Lower bounds from smaller clusters, for charges (−1, −1, +2, +1) of masses (5, 5, 3, 1)

Four point charges move in continuous three-dimensional space, with H = Σ pᵢ²/2mᵢ + Σᵢ<ⱼ qᵢqⱼ/rᵢⱼ and ħ = 1. Particles 1 to 4 have charges −1, −1, +2, +1 and masses 5, 5, 3, 1. E is the bottom of the spectrum, at zero total momentum, with identical particles symmetric in space. Labels such as 13 name groups of particles. Bound E by splitting H.

Bounds are rounded outwards (lower ones down, upper ones up). Gaps, and percentages of them, come from the printed numbers.

If H is split into pieces, E is at least the sum of their ground energies. An attraction −g/r with kinetic energy νk²/2, where the momentum k is conjugate to the separation, has the ground energy −g²/(2ν). An isolated pair has ν = 1/mᵢ + 1/mⱼ:
attracting pairs | g | ν | energy alone
13, 23 | 2 | 8/15 | −3.75
14, 24 | 1 | 1.2 | −5/12

Drop the repulsions (12, 34) and divide each particle's kinetic energy equally among its attractions. Rounded down, the pairs get ν₁₃ = ν₂₃ = 4/15; ν₁₄ = ν₂₄ = 0.6, so E ≥ −½[2 × 4/(4/15) + 2 × 1/0.6] ≥ −16.667. Better, particle 1 gives all to 13; 2 gives all to 23; 3 gives 0.5 to 13 and 0.5 to 23; 4 gives 0.5 to 14 and 0.5 to 24. Then ν₁₃ = ν₂₃ = 11/30; ν₁₄ = ν₂₄ = 0.5, and E ≥ −½[2 × 4/(11/30) + 2 × 1/0.5] ≥ −12.910.

At zero total momentum p₁ can be eliminated, and any combination Σcₙpₙ with cⱼ − cᵢ = 1 (and c₁ = 0) is conjugate to the separation of i and j. A semidefinite program picks
k₁₃ = 0.64p₂ + p₃ + 0.44p₄, ν₁₃ = 0.467
k₁₄ = 0.1p₂ + 0.07p₃ + p₄, ν₁₄ = 0.597
k₂₃ = −0.64p₂ + 0.36p₃ − 0.2p₄, ν₂₃ = 0.467
k₂₄ = −0.1p₂ − 0.03p₃ + 0.9p₄, ν₂₄ = 0.597
To three decimals, Σνk² is 0.395p₂² + 0.531p₃² + 1.19p₄² + 0.395p₂·p₃ + 0.395p₂·p₄ + 0.395p₃·p₄, and twice the kinetic energy is 0.4p₂² + 0.533p₃² + 1.2p₄² + 0.4p₂·p₃ + 0.4p₂·p₄ + 0.4p₃·p₄. Unrounded, the latter minus the former is positive semidefinite. So E ≥ −½[2 × 4/0.467 + 2 × 1/0.597] ≥ −10.241.

A triple can also keep part of a repulsion. Each takes a positive part of the kinetic form, which fixes its three ν (rounded here, with their shares of the isolated values; the rest of each is spent in triples that lack that pair). Its energy is at least inf (hφ)/φ for its Hamiltonian h and any φ > 0 (Barta). Here log φ is a polynomial of 255 terms in compactified distances, and Bernstein expansions verify the infimum. With optimized shares:
134 (and likewise 234): potential −0.4/r₁₃ − 1/r₁₄ + 1/r₃₄, with ν₁₃ = 0.1157 (22%), ν₁₄ = 0.7232 (60%), ν₃₄ = 0.2603 (20%). Its pair 13 alone would have −0.6914, and the triple is above −0.6997.
123: potential −1.6/r₁₃ − 1.6/r₂₃ + 1/r₁₂, with ν₁₃ = 0.4143 (78%), ν₂₃ = 0.4143 (78%), ν₁₂ = 0.2407 (60%). Its pair 13 alone would have −3.090, and the triple is above −4.2953.
No attraction goes to 124. So E ≥ −2 × 0.6997 − 4.2953 ≥ −5.695.

From above, the separately calculated fragments 123 + 4 give E ≤ −5.620, which 200 correlated Gaussians don't improve. Relative to that energy:
pieces | E ≥ | gap | seconds
pairs, equal shares | −16.667 | 197% | –
pairs, tuned shares | −12.910 | 130% | –
pairs, mixed momenta | −10.241 | 82% | 0.04
triples | −5.695 | 1.3% | 49
Thus −5.695 ≤ E ≤ −5.620, from the row for triples. Triples close 98% of the gap that pairs leave.

The rest is uncertified. The triples' own trial energies add up to −5.664, so up to about 41% of their gap comes from bounding them, and the rest from the splitting. With the repulsions dropped, the best triples would give about −9.95. The last column is the loss, relative to |E|, of the best splitting without that triple and its copies.
triple | loss without it
134 (×2) | 27%
123 | 49%